Moment hierarchy for the spin-1/2 anisotropic XY model on the diamond-decorated diamond lattice, J = (1, 1), η = 0.5

Spins 1/2 with Pauli matrices X, Y, Z sit on the infinite diamond lattice with every bond replaced by a bonded pair of sites, each joined to both its ends. Its 3D cell has ten sites (A1, A2, B1 to B8), and B1(0,−1,0) is B1 shifted by (0,−1,0) cells. Each cell's 20 bonds form two symmetry classes:
class 1, J₁ = 1: A1–B1, A1–B2, A1–B3, A1–B4, A1–B5, A1–B6, A1–B7, A1–B8, A2–B1(0,−1,0), A2–B2, A2–B3(−1,0,0), A2–B4, A2–B5(0,−1,0), A2–B6(−1,0,0), A2–B7(0,0,1), A2–B8(0,0,1) (making a connected net)
class 2, J₂ = 1: B1–B5, B2–B4, B3–B6, B7–B8 (making dimers)
H = Σ J (XᵢXⱼ + η YᵢYⱼ) counts each bond once, with η = 0.5. Bound the ground-state energy per site, e.

Bounds and proved ranges are rounded outwards (lower ends down, upper ends up). Gaps and percentages come from the printed numbers.

Let x₁, x₂ be the means of ⟨XX⟩ over each class and y₁, y₂ those of ⟨YY⟩ over each class. Then e = 1.6 x₁ + 0.4 x₂ + 0.8 y₁ + 0.2 y₂. One bond splits into blocks with ZZ = −1 and 1, with levels −1.5, 1.5, −0.5, 0.5. Term by term, e ≥ −2 × 1.5 = −3.0000.

Any state bounds e from above. These repeat a unit along the given cell vectors, perhaps with commuting or disjoint gates on top, so that interval arithmetic can evaluate them on the infinite lattice.
optimized unit | repeated by | e ≤
ten unentangled spins | (1,0,0) (0,1,0) (0,0,1) | −1.2 + 10⁻⁶
ten spins with 20 commuting gates exp(−iθSᶻSᶻ), one a bond, in local axes | (1,0,0) (0,1,0) (0,0,1) | −1.2367
one 11-site and one 9-site cluster | (1,0,0) (1,−1,1) (0,1,1) | −1.2281
one 10-site cluster joined by two 4-site gates | (1,0,0) (0,1,0) (0,0,1) | −1.2366

The matrix ⟨P†Q⟩ over any list of operators is positive semidefinite in every state. A ground state averaged over symmetries keeps its energy, so entries can be equated under translations and 96 point operations, and many vanish or coincide by spin symmetries and time reversal. Optimizing over the remaining entries, or moments, is a semidefinite program, whose dual certificate is verified in interval arithmetic. Lists are centred on A1 and B1, with 1 included, and reach is the sum of an operator's sites' distances from the centre, in bonds. For example, with A1, B1, B2, B3 as sites 0 to 3, the matrix's real part includes
P \ Q | X₀ | X₁ | X₂ | iZ₀Y₂ | iZ₀Y₃
X₀ | 1 | x₁ | x₁ | y₁ | y₁
X₁ | x₁ | 1 | ⟨X₁X₂⟩ | 0 | 0
X₂ | x₁ | ⟨X₁X₂⟩ | 1 | −⟨Z₀Z₂⟩ | 0
iZ₀Y₂ | y₁ | 0 | −⟨Z₀Z₂⟩ | 1 | ⟨Y₂Y₃⟩
iZ₀Y₃ | y₁ | 0 | 0 | ⟨Y₂Y₃⟩ | 1

rung | operators added (how many at each centre) | moments | e ≥ | relative gap to −1.2367 | uncertified x₁, x₂, y₁, y₂ | seconds
1 | X, Y, Z to reach 1 (27+12); H's own bond strings to reach 1 (16+6) | 15 | −1.3435 | 8.6% | −0.84, 0.52, −0.14, −0.51 | <0.1
2 | X, Y, Z to reach 6 (435+516); H's own bond strings to reach 6 (112+70) | 491 | −1.2991 | 5.0% | −0.91, 0.83, −0.19, −0.12 | 2
3 | other Pauli strings on bonds to reach 4 (140+161) | 725 | −1.2462 | 0.77% | −0.95, 0.93, −0.08, −0.14 | 3
4 | products of spins two steps apart to reach 3 (252+225) | 1391 | −1.2401 | 0.27% | −0.97, 0.99, −0.07, −0.12 | 8
5 | H's own bond strings to reach 9 (304+250); other Pauli strings on bonds to reach 8 (560+623) | 4331 | −1.2401 | 0.27% | −0.97, 0.99, −0.07, −0.11 | 52

Starting from rung 4's −1.2401, each group of operators is either dropped or extended by one shell, and the extensions' gains were used to choose rung 5:
operators | e ≥ if dropped | next reach (how many) | moments | e ≥ if extended
X, Y, Z | −1.2416 | not run | – | –
H's own bond strings | −1.2474 | 7 (160+142) | 1723 | −1.2401
other Pauli strings on bonds | −1.2480 | 5 (308+245) | 1876 | −1.2401
products of spins two steps apart | −1.2462 | 4 (684+495) | 3035 | −1.2401
Dropping other Pauli strings on bonds costs most, 0.0079 or 232% of that rung's gap.

Rung 4 raises the −3.0000 found by hand to −1.2401, with a separate certificate that isn't printed. So −1.2401 ≤ e ≤ −1.2367, which is 0.0367 to 0.0401 below the unentangled state's −1.2. Diagonalizing 10 sites with periods (1,0,0) (0,1,0) (0,0,1) gives an uncertified −1.2394. Minimizing and maximizing a mean under rung 4 and e ≤ −1.2367 bounds it too.
symmetry-averaged mean | rung 5, uncertified | best trial state | proved range
x₁ | −0.971 | −0.978 | −0.987 to −0.947
x₂ | 0.985 | 0.992 | 0.951 to 0.996
y₁ | −0.072 | −0.061 | not run
y₂ | −0.115 | −0.104 | −0.184 to −0.045
XX on A1–A2 (2 steps) | 0.960 | not run | 0.921 to 0.984
XX on A1–B1(0,−1,0) (3 steps) | −0.965 | not run | −0.984 to −0.930
XX on A1–A1(1,0,0) (4 steps) | 0.958 | not run | 0.908 to 0.984

At other values of η, rung 4 and a state with commuting gates, its repeating unit and angles chosen afresh for each row, give these bounds, beside the rung's uncertified means:
η | e ≥ | e ≤ | relative gap | x₁ | x₂ | y₁ | y₂ | XX on A1–A2
−0.1 | −1.2018 | −1.2016 | 0.017% | −1.00 | 1.00 | 0.02 | 0.03 | 1.00
0.1 | −1.2017 | −1.2016 | 0.0083% | −1.00 | 1.00 | −0.01 | −0.02 | 1.00
0.3 | −1.2145 | −1.2138 | 0.058% | −0.99 | 1.00 | −0.04 | −0.07 | 0.99
0.7 | −1.2797 | −1.2688 | 0.86% | −0.93 | 0.95 | −0.11 | −0.15 | 0.91
0.9 | −1.3372 | −1.3088 | 2.2% | −0.85 | 0.84 | −0.18 | −0.14 | 0.80
1.3 | −1.6864 | −1.6663 | 1.2% | −0.13 | −0.15 | −0.91 | 0.93 | 0.05